He₂³⁺ at a bond length of 0.6 in a magnetic field of 20: finding a lower bound with a short, complete proof

An electron moves around two fixed nuclei on the z axis: A, of charge 2, at z = −0.3, and B, of charge 2, at z = 0.3. Its distances are a from A, b from B and ρ from the axis. A magnetic field of strength 20 is parallel to z. In the symmetric gauge, and with spin left out, it adds 20²/8 times the squared distance from the axis. E is the lowest level with angular momentum 0 about the z axis. In atomic units, without the constant Coulomb energy between A and B,
  H = −∇²/2 + V, with V = −2/a − 2/b + 50ρ².
A large variational calculation gives a computed E, which guides the searches but is not used in the proofs. The task is to prove a lower bound without a basis set, and to find an upper bound.

Use the prolate spheroidal coordinates λ = 5(a + b)/3 and μ = 5(a − b)/3, and let p = λ² − μ², so that λ ≥ 1, −1 ≤ μ ≤ 1 and V = 9(1 − μ²)(λ² − 1)/2 − 40λ/(3p). The lowest state is unique and has no nodes, so it is a function of λ and μ that is even in μ. With Δ = ∇²,
  |∇λ|² = 100(λ² − 1)/(9p), |∇μ|² = 100(1 − μ²)/(9p), ∇λ·∇μ = 0, Δλ = 200λ/(9p), Δμ = −200μ/(9p).

The local energy of φ = exp(−S) is
  W = Hφ/φ = V + ΔS/2 − |∇S|²/2.
For any state ψ of this form, integration by parts gives ⟨ψ|H − W|ψ⟩ = ∫|∇ψ − ψ∇φ/φ|²/2 ≥ 0, so E ≥ inf W (Barta's inequality). Here S must be finite inside the region. It may have cusps, but no kink across a surface, which would add a delta function to W. To be checked by hand, the proof must be short, so allow at most 20 terms in the numerator of W minus a constant, as one fraction in λ and μ. Limits are for ε → 0⁺. Proved bounds are rounded outwards, the window comes from the printed bounds, and its percentage is rounded up.

A beam search adds simple terms to S one at a time, within that limit, with constants sized from the variational calculation. At each step it keeps up to three forms of S, judged by their gap to the computed E and the length of the numerator, and in all it tries about 100. The steps below retrace the start of the winning form, and show in hindsight that all but the last fall short of the final bound. Each new term is compared with others that are picked afterwards, from those that do clearly worse, or from the best few of those that are too long for the search.

Start with S = αλ, for which
  W = −50α²(λ² − 1)/(9p) + 9(1 − μ²)(λ² − 1)/2 + 20(5α − 6)λ/(9p).
A search over simple configurations finds one that bounds inf W from above.
  At λ = 1.5, μ = 1 (on the axis, 0.15 from B), W is W₁ = −50α²/9 + 40α/3 − 16.
So inf W ≤ W₁ = −8 − 2(5α − 6)²/9. Whatever the coefficients, that is at most −8.

Some candidates for a term βf, with all the coefficients optimized (computed):
  f | terms in the numerator | best β | inf W
  ln(λ) | 10 | no gain (meaning under about 1% of what is left to gain)
  λ²(1 − μ²) | 12 | 0.24 | −1.3
  μ²/(1 + μ²) | 25 | −0.40 | −6.4
  ln(2 − μ²) | 17 | 0.30 | −5.3
The winning form has f = λ²(1 − μ²), for which Δf = −200(1 − 2λ² − μ²)/(9p), so that S = αλ + βλ²(1 − μ²) and
  W = 100β(1 − μ²)(λ² − 1)/(9p) + 9(1 − μ²)(λ² − 1)/2 + 20(5α − 6)λ/(9p) + 100βλ²(1 − μ²)/(9p) + 200βλ²μ²/(9p) − 200β²λ⁴μ²(1 − μ²)/(9p) − 50(α + 2βλ(1 − μ²))²(λ² − 1)/(9p).
A search over simple configurations finds one that bounds inf W from above.
  At λ = 1.5, μ = 2/3 (0.25 from B), W is W₁ = −50α²/13 − 500αβ/39 − 3050β²/117 + 120α/13 + 2840β/117 − 827/104.
So inf W ≤ W₁ = −9515/8424 − 2(15α + 25β − 18)²/117 − 8(45β − 13)²/1053. Whatever the coefficients, that is at most −1.1.

Some candidates for a term γf, with all the coefficients optimized (computed):
  f | terms in the numerator | best γ | inf W
  λ(1 − μ²)(λ² − 1)/(1 + λ) | 14 | 0.19 | −0.71
  λ(1 − μ²)(λ² − 1)/(2 + λ) | 26 | 0.25 | −0.62
  (1 − μ²)(λ² − 1)/(1 + λ) | 14 | −0.20 | −1.10
  ln(λ) | 14 | −0.22 | −0.93
  μ⁴ | 15 | 0.057 | −0.88
  1/(3 + λ + μ) + 1/(3 + λ − μ) | 60 | 2.0 | −0.82
The winning form has f = λ(1 − μ²)(λ² − 1)/(1 + λ), for which Δf = −200(1 − 2λ² − μ² + 2λμ²)/(9(λ² − μ²)), so that S = αλ + βλ²(1 − μ²) + γλ(1 − μ²)(λ² − 1)/(1 + λ).
The winning form has two more terms, (1 − μ²)(λ² − 1) and λμ⁴, which raise inf W to about −0.41 (computed). But no short proof is found beyond this step, so stop here.
This step's optimum has α ≈ 0.837, β ≈ 0.181 and γ ≈ 0.192. To leave room to round the coefficients, aim for E ≥ −0.8. No short proof of that is found, so settle for E ≥ −0.9. The best bound proved along the way is E ≥ −0.45, with S = 89λ/100 + λ²(1 − μ²)/5 + 33λ(1 − μ²)(λ² − 1)/(100(1 + λ)) − 13(1 − μ²)(λ² − 1)/100 + λμ⁴/50, but its proof is not short enough to check by hand.

Round the coefficients to fractions one at a time, optimizing the rest again. Repeat with larger denominators, and keep the shortest proof found. With S = 7λ/8 + λ²(1 − μ²)/6 + 5λ(1 − μ²)(λ² − 1)/(24(1 + λ)),
  ∂S/∂λ = 7/8 + λ(1 − μ²)/3 + 5(1 − μ²)(λ² − 1)/(24(1 + λ)) + 5λ²(1 − μ²)/(12(1 + λ)) − 5λ(1 − μ²)(λ² − 1)/(24(1 + λ)²)
  ∂S/∂μ = −λ²μ/3 − 5λμ(λ² − 1)/(12(1 + λ))
  ΔS = −25(9 − 21λ − 18λ² − 9μ² + 10λμ²)/(27(λ² − μ²))
Multiply W + 0.9 by D = 12960(λ² − μ²), which is positive, one part at a time:
  D(V + 0.9) = −172800λ − 46656λ² + 46656μ² + 58320λ⁴ − 58320μ⁴ − 58320λ⁴μ² + 58320λ²μ⁴
  DΔS/2 = −54000 + 126000λ + 108000λ² + 54000μ² − 60000λμ²
  D|∇S|²/2 = 125(16 + 18λ + 5μ² − 18λμ²)²(λ² − 1) + 500λ²μ²(1 − μ²)(9λ − 5)²
    = −32000 − 72000λ − 8500λ² − 20000μ² + 72000λ³ + 49500λμ² + 40500λ⁴ + 113500λ²μ² − 3125μ⁴ − 94500λ³μ² + 22500λμ⁴ − 40500λ⁴μ² − 49875λ²μ⁴ + 22500λ³μ⁴
  N = D(W + 0.9) = −22000 + 25200λ + 69844λ² + 120656μ² − 72000λ³ − 109500λμ² + 17820λ⁴ − 113500λ²μ² − 55195μ⁴ + 94500λ³μ² − 22500λμ⁴ − 17820λ⁴μ² + 108195λ²μ⁴ − 22500λ³μ⁴
Using the symmetry, put λ = 1 + v, with 0 ≤ μ ≤ 1 and v ≥ 0. Then
  N = 18864 + 20168v − 25664μ² − 39236v² − 124280μ²v − 720v³ + 8000μ⁴ + 63080μ²v² + 17820v⁴ + 126390μ⁴v + 23220μ²v³ + 40695μ⁴v² − 17820μ²v⁴ − 22500μ⁴v³
    = 2700(1 − μ²)(2 − 7μ²v)² + 4(1 − v)²(1 − μ²)²(1700 + 3908v + 3675v²) + 16v(1 − 3μ²)²(331 + 875μ²v) + 12840v(1 − v)²(1 − μ²) + 316(1 − μ²)(2 − 3v²)² + 4v³(1 − μ²)(52 + 69v + 2183μ² + 3675μ²v) + 1200μ⁴ + 80μ²v² + 1094μ⁴v + 2159μ⁴v² + 6300μ⁶v²
In the final forms, every term is a product of squares and of factors that are nonnegative in the allowed ranges, so W ≥ −0.9 everywhere, and E ≥ −0.9.

For an upper bound, try ψ = P exp(−S), with S = αλ and P a polynomial. With the parameters optimized (computed), a constant polynomial gives 0.869. Add up to three more terms, one at a time, for as long as each closes at least 5% of the gap to the computed E and leaves the working short.
For the first of them, eight candidates are tried. The best, and a few of those that do clearly worse, would give:
  μ²: 0.663
  λ³: 0.613
  λ²μ²: 0.318
Keep λ²μ².
The other seven are tried for the next term, and are listed in the same way:
  μ²: 0.223
  λ²: 0.181
  λ³: 0.149
  (1 − μ²)(λ² − 1): 0.184
Keep λ³.
The other six are tried for the next term, and are listed in the same way:
  λ: 0.097
  λμ²: 0.147
  (1 − μ²)(λ² − 1): 0.149
  λ²: 0.121
  μ⁴: 0.144
Keep λ.

Take S = 7λ/4 and P = 14 + 6λ²μ² − λ³ + 8λ. By the variational principle E ≤ ⟨WP² + |∇P|²/2⟩/⟨P²⟩, where ⟨X⟩ is the mean of X with weight exp(−2S). Here
  W = V + ΔS/2 − |∇S|²/2 = 1225/(72p) − 9/2 + 55λ/(9p) − 1225λ²/(72p) + 9λ²/2 + 9μ²/2 − 9λ²μ²/2
  P² = 196 + 224λ + 64λ² − 28λ³ − 16λ⁴ + 168λ²μ² + 96λ³μ² + λ⁶ − 12λ⁵μ² + 36λ⁴μ⁴
  |∇P|²/2 = −50(64 − 112λ² + 192λμ² + 57λ⁴ − 264λ³μ² − 9λ⁶ − 144λ⁴μ² + 144λ²μ⁴ + 72λ⁵μ²)/(9p)
The volume element is proportional to λ² − μ², with μ from 0 to 1 and λ from 1 to ∞. Every integrand is then a polynomial times exp(−kλ), and the integrals Aₙ of λⁿ exp(−kλ) obey Aₙ = A₀ + nAₙ₋₁/k.
With the exact means, ⟨P²⟩ ≈ 689.5 and ⟨WP² + |∇P|²/2⟩ ≈ 72.74, which proves E ≤ 0.106.

Together, −0.9 ≤ E ≤ 0.106, a window of 1.006. The continuum starts at 10, so the state is bound, and the window is at most 11% of its binding energy.